Moment hierarchy for the spin-1/2 Heisenberg model on the anisotropic kagome lattice, J = (0.2, 1)

Spins 1/2 sit on the infinite anisotropic kagome lattice. Its 2D cell has three sites (A, B1, B2), and B1(0,1) is B1 shifted by (0,1) cells. Each cell's six bonds form two symmetry classes:
class 1, J₁ = 0.2: A–B1, A–B1(0,1), A–B2, A–B2(−1,1) (making a connected net)
class 2, J₂ = 1: B1–B2, B1–B2(−1,0) (making chains)
H = Σ J Sᵢ·Sⱼ counts each bond once, with ħ = 1. Bound the ground-state energy per site, e.

Bounds and proved ranges are rounded outwards (lower ends down, upper ends up), and a tiny safety margin can shift even round values. Gaps and percentages come from the printed numbers.

Let c₁, c₂ be the means of ⟨S·S⟩ over each class. Then e = (4/15)c₁ + (2/3)c₂. Squares give a first bound. Their four-spin terms cancel by S×S = iS, and an unbonded pair is given its extreme S·S.
Let S be B1's spin, and L₁ the sum over A, A(0,−1) and L₂ the sum over B2, B2(−1,0). For U = −2.06 S − 0.13 L₁ − 0.5 L₂ + iS×(0.26 L₁ + L₂) and V = 1.03 + S·(0.26 L₁ + L₂),
  0 ≤ U†·U + V² = 4.2436 + 2.0072 S·L₁ + 6.24 S·L₂ + 0.0676 L₁² + 0.52 L₁·L₂ + L₂².
On average S·L₁ = 2c₁, S·L₂ = 2c₂, L₁² ≤ 2, L₁·L₂ ≤ 0.5 + 2c₁ and L₂² ≤ 2, so 5.0544 c₁ + 12.48 c₂ ≥ −6.6388.
Multiplying by 0.05342 gives e ≥ −0.35465 + R, with the remainder R = −0.00334 c₁ − 0.00002 c₂ (rounded away from zero). Since c₁ ≤ 1/4 and c₂ ≤ 1/4, R ≥ −0.00084. So e ≥ −0.3555.

Any state bounds e from above. These repeat a unit along the given cell vectors, perhaps with commuting or disjoint gates on top, so that interval arithmetic can evaluate them on the infinite lattice.
optimized unit | repeated by | e ≤
three unentangled spins | (1,0) (0,1) | −0.17 + 10⁻⁶
three spins with 6 commuting gates exp(−iθSᶻSᶻ), one a bond, in local axes | (1,0) (0,1) | −0.2726
one 12-site cluster | (2,2) (1,−1) | −0.2846
one 14-site and one 10-site cluster joined by five 4-site gates | (3,−2) (1,2) | −0.2939

The matrix ⟨P†Q⟩ over any list of operators is positive semidefinite in every state. A ground state averaged over symmetries keeps its energy, so entries can be equated under translations and 4 point operations, and many vanish or coincide by spin symmetries and time reversal. Optimizing over the remaining entries, or moments, is a semidefinite program, whose dual certificate is verified in interval arithmetic. Lists are centred on A and B1, with 1 included, and reach is the sum of an operator's sites' distances from the centre, in bonds. For example, with A, B1, B2 as sites 0 to 2, the matrix's real part, summed over components, includes
P \ Q | S₀ | S₁ | S₂ | iS₀×S₁ | iS₀×S₂
S₀ | 3/4 | c₁ | c₁ | −c₁ | −c₁
S₁ | c₁ | 3/4 | c₂ | c₁ | 0
S₂ | c₁ | c₂ | 3/4 | 0 | c₁
iS₀×S₁ | −c₁ | c₁ | 0 | 3/8 − (1/2)c₁ | (1/2)c₂
iS₀×S₂ | −c₁ | 0 | c₁ | (1/2)c₂ | 3/8 − (1/2)c₁

rung | operators added (how many at each centre) | moments | e ≥ | relative gap to −0.2939 | uncertified c₁, c₂ | seconds
1 | Sᵢ to reach 1 (5+5) | 7 | −0.5101 | 74% | −0.07, −0.73 | <0.1
2 | Sᵢ to reach 4 (45+45) | 88 | −0.5101 | 74% | −0.07, −0.73 | <0.1
3 | Sᵢ·Sⱼ on bonds to reach 5 (34+34) | 192 | −0.3909 | 33% | −0.06, −0.56 | <0.1
4 | Sᵢ×Sⱼ on bonds to reach 5 (34+34) | 400 | −0.3198 | 8.8% | −0.09, −0.44 | 0.2
5 | rank-2 SᵢSⱼ on bonds to reach 5 (34+34) | 400 | −0.3198 | 8.8% | −0.09, −0.44 | 0.3
6 | products of spins two steps apart to reach 3 (60+60) | 993 | −0.3174 | 8.0% | −0.07, −0.45 | 0.9
7 | three-spin products to reach 3 (56+56) | 1391 | −0.3126 | 6.4% | −0.05, −0.45 | 2
8 | Sᵢ to reach 8 (163+163); Sᵢ·Sⱼ on bonds to reach 6 (44+44); Sᵢ×Sⱼ on bonds to reach 10 (118+118); rank-2 SᵢSⱼ on bonds to reach 6 (44+44); products of spins two steps apart to reach 5 (186+186); three-spin products to reach 5 (104+104) | 6837 | −0.3085 | 5.0% | −0.05, −0.44 | 130
Rank 2 is the symmetric traceless part of the tensor product, and pairs two steps apart get all three products. Three-spin products live on connected triples, as Sᵢ(Sⱼ·Sₖ) and Sᵢ·(Sⱼ×Sₖ). The levels of a two-arm star require 2c₂ ≥ −1, but rungs 1, 2 and 3 have −1.46, −1.46 and −1.12. Rung 4 has −0.88.

Starting from rung 7's −0.3126, each group of operators is either dropped or extended by one shell, and the extensions' gains were used to choose rung 8:
operators | e ≥ if dropped | next reach (how many) | moments | e ≥ if extended
Sᵢ | −0.3163 | 5 (67+67) | 1693 | −0.3118
Sᵢ·Sⱼ on bonds | −0.3127 | 6 (44+44) | 1457 | −0.3126
Sᵢ×Sⱼ on bonds | −0.3163 | 6 (44+44) | 1523 | −0.3124
rank-2 SᵢSⱼ on bonds | −0.3126 | 6 (44+44) | 1589 | −0.3126
products of spins two steps apart | −0.3137 | 4 (114+114) | 1909 | −0.3125
three-spin products | −0.3174 | 4 (88+88) | 2126 | −0.3123
Dropping three-spin products costs most, 0.0048 or 26% of that rung's gap. Of the extensions that were run, that of Sᵢ gains most, 0.0008 or 4.3% of that rung's gap. Adding Sᵢ·Sⱼ on bonds gained 0.1192 at first, but only 0.0001 of that is lost by dropping them now.

Rung 8 raises the −0.3555 worked out above to −0.3085, with a separate certificate that isn't printed. So −0.3085 ≤ e ≤ −0.2939, which is 0.1239 to 0.1385 below the unentangled state's −0.17. Diagonalizing 18 sites with periods (2,0) (1,−3) gives an uncertified −0.3370, which the lower bound rules out for the infinite lattice. Minimizing and maximizing a mean under rung 7 and e ≤ −0.2939 bounds it too.
symmetry-averaged mean | rung 8, uncertified | best trial state | proved range
c₁ | −0.053 | −0.031 | −0.128 to 0.032
c₂ | −0.441 | −0.428 | −0.458 to −0.390
S·S on A–B1(1,0) (2 steps) | −0.014 | not run | −0.129 to 0.154
S·S on A–A(0,1) (2 steps) | 0.221 | not run | ≥ −0.371
S·S on A–A(1,0) (3 steps) | 0.212 | not run | no restriction
S·S on A–B1(−1,0) (3 steps) | −0.033 | not run | −0.293 to 0.221
S·S on A–A(1,1) (4 steps) | 0.104 | not run | not run

At other values of J₁, rung 7 and a state with commuting gates, its repeating unit and angles chosen afresh for each row, give these bounds, beside the rung's uncertified means:
J₁ | e ≥ | e ≤ | relative gap | c₁ | c₂ | S·S on A–B1(1,0)
−0.4 | −0.3236 | −0.2787 | 16% | 0.05 | −0.44 | −0.004
−0.2 | −0.3111 | −0.2721 | 14% | 0.04 | −0.45 | 0.004
0 | −0.3050 | −0.2696 | 13% | 0.00 | −0.46 | 0.00
0.4 | −0.3314 | −0.2828 | 17% | −0.09 | −0.43 | −0.002
0.6 | −0.3627 | −0.3024 | 20% | −0.15 | −0.36 | 0.04
1 | −0.4693 | −0.3769 | 25% | −0.23 | −0.23 | 0.03